The scattering length of the potential r/(1 + r)¹⁰ in the s wave, bounded by its Born series

In the continuum in three dimensions, H = −∇² + g v(r) (ħ = 1, mass ½), with v(r) = r/(1 + r)¹⁰. At zero energy and ℓ = 0 the radial function R approaches 1 − a/r. How tightly do N Born terms confine a at g = −329 and g = 4000, and what changes with v multiplied by 1/(1 + r)²?

Bounds are rounded outwards (lower ones down, upper ones up), as is the limit on the eigenvalues x, but coefficients in formulas go to the nearest. Percentages, except shares of μ, come from the printed numbers.

Expand r R = Σ(−g)ⁿfₙ from the free solution f₀ = y − 1, where y = 1 + r. Later orders are bounded and solve −fₙ₊₁″ = v fₙ with fₙ₊₁(0) = 0. Then a = m₀g − m₁g² + m₂g³ − …, with mₙ = fₙ₊₁(∞).

v f₀ = 1/y⁸ − 2/y⁹ + 1/y¹⁰
f₁ = 1/504 − 1/(42y⁶) + 1/(28y⁷) − 1/(72y⁸)
m₀ = 1/504 ≈ 0.001984127
v f₁ = 1/(504y⁹) − 1/(504y¹⁰) − 1/(42y¹⁵) + 5/(84y¹⁶) − 25/(504y¹⁷) + 1/(72y¹⁸)
f₂ = 137/28068768 − 1/(28224y⁷) + 1/(36288y⁸) + 1/(7644y¹³) − 1/(3528y¹⁴) + 5/(24192y¹⁵) − 1/(19584y¹⁶)
m₁ = 137/28068768 ≈ 4.880870×10⁻⁶
m₂ ≈ 1.339182×10⁻⁸, m₃ ≈ 3.726294×10⁻¹¹, m₄ ≈ 1.039214×10⁻¹³, m₅ ≈ 2.899380×10⁻¹⁶, m₆ ≈ 8.089774×10⁻¹⁹

These are moments of a positive measure μ on the eigenvalues x of the Birman–Schwinger kernel K = √v (−∇²)⁻¹ √v, and a = ∫ g dμ/(1 + gx). Here Tr K = 1/252 ≈ 0.0039683 and Tr K² = 5/616896 ≈ 8.1051×10⁻⁶, which exceeds each x², so 0 < x < 1/351. For g > −351, Jensen's inequality for dμ shows that (g/504)/(1 + 137g/55692) is below a for repulsion and above it for attraction. For x dμ it gives a ≤ g/504 − (137g²/28068768)/(1 + 0.00274374g). For (1 − 351x)dμ, whose mean is (m₁ − 351m₂)/(m₀ − 351m₁) ≈ 0.000665603, it gives a ≥ 0.000353537g/(1 + 0.000665603g) + 0.00163059g/(1 + g/351). With m₀m₂ − m₁² ≈ 2.7482×10⁻¹², m₀m₃ − m₁m₂ ≈ 8.5707×10⁻¹⁵ and m₁m₃ − m₂² ≈ 2.5346×10⁻¹⁸, the two-point Gauss rule sharpens the first formula to (g/504 + 1.30694×10⁻⁶ g²)/(1 + 0.00311866g + 9.22283×10⁻⁷ g²). Decimals are shown rounded, while these formulas, the Born sums and the bounds use unrounded ones. The tables use such rules for N moments, fixing nodes at the ends of the range as needed (Radau, Lobatto), and gaps are relative to a as found by direct integration.

At g = −329 the sector has no bound state, since 329 < 351:
N | Born sum | lower | upper | gap
1 | −0.6528 | −10.42 | −0.65 | 140%
2 | −1.181 | −9.09 | −3.42 | 81%
3 | −1.658 | −8.71 | −6.08 | 38%
4 | −2.095 | −8.41 | −6.929 | 21%
5 | −2.495 | −7.44 | −6.9755 | 6.7%
6 | −2.863 | −7.012 | −6.978001 | 0.49%
7 | −3.200 | −6.97887 | −6.9780568 | 0.012%
Direct integration (uncertified) gives −6.9780582, so the four-term sum misses by 70% and the Gauss rule by 0.70%.

At g = 4000 the series diverges, its radius being below m₀/m₁ ≈ 406.5:
N | Born sum | lower | upper | gap
1 | 7.937 | 0.64 | 7.94 | 683%
2 | −70.16 | 0.73 | 1.64 | 85%
3 | 786.9 | 0.91 | 1.42 | 48%
4 | −8752 | 1.021 | 1.31 | 27%
5 | 97660 | 1.028 | 1.089 | 5.7%
6 | −1090000 | 1.0669 | 1.086 | 1.8%
7 | 1.216×10⁷ | 1.0672 | 1.07015 | 0.28%
Direct integration (uncertified) gives 1.06957, so the upper bound has 83% of the slack at N = 4.

With v multiplied by 1/(1 + r)²:
v f₀ = 1/y¹⁰ − 2/y¹¹ + 1/y¹²
f₁ = 1/1320 − 1/(72y⁸) + 1/(45y⁹) − 1/(110y¹⁰)
m₀ = 1/1320 ≈ 0.0007575758
v f₁ = 1/(1320y¹¹) − 1/(1320y¹²) − 1/(72y¹⁹) + 13/(360y²⁰) − 31/(990y²¹) + 1/(110y²²)
f₂ = 359/369334350 − 1/(118800y⁹) + 1/(145200y¹⁰) + 1/(22032y¹⁷) − 13/(123120y¹⁸) + 31/(376200y¹⁹) − 1/(46200y²⁰)
m₁ = 359/369334350 ≈ 9.720190×10⁻⁷
m₂ ≈ 1.374907×10⁻⁹, m₃ ≈ 1.969028×10⁻¹²
Now Tr K = 1/495 ≈ 0.0020202, so 0 < x < 1/495. For g > −495, 0.000578159g/(1 + 0.00105431g) + 0.000179417g/(1 + g/495) ≤ a ≤ g/1320 − (359g²/369334350)/(1 + 0.00141449g). At g = −329 that is −0.468 ≤ a ≤ −0.4460, around the integrated −0.447123, a gap of 4.9% instead of 38%. The Gauss rule (g/1320 + 2.43322×10⁻⁷ g²)/(1 + 0.00160425g + 2.43479×10⁻⁷ g²) gives a ≤ −0.447101. Numerically, the largest x is 1/696.6 instead of 1/358.4, and its share of μ 88% instead of 86%.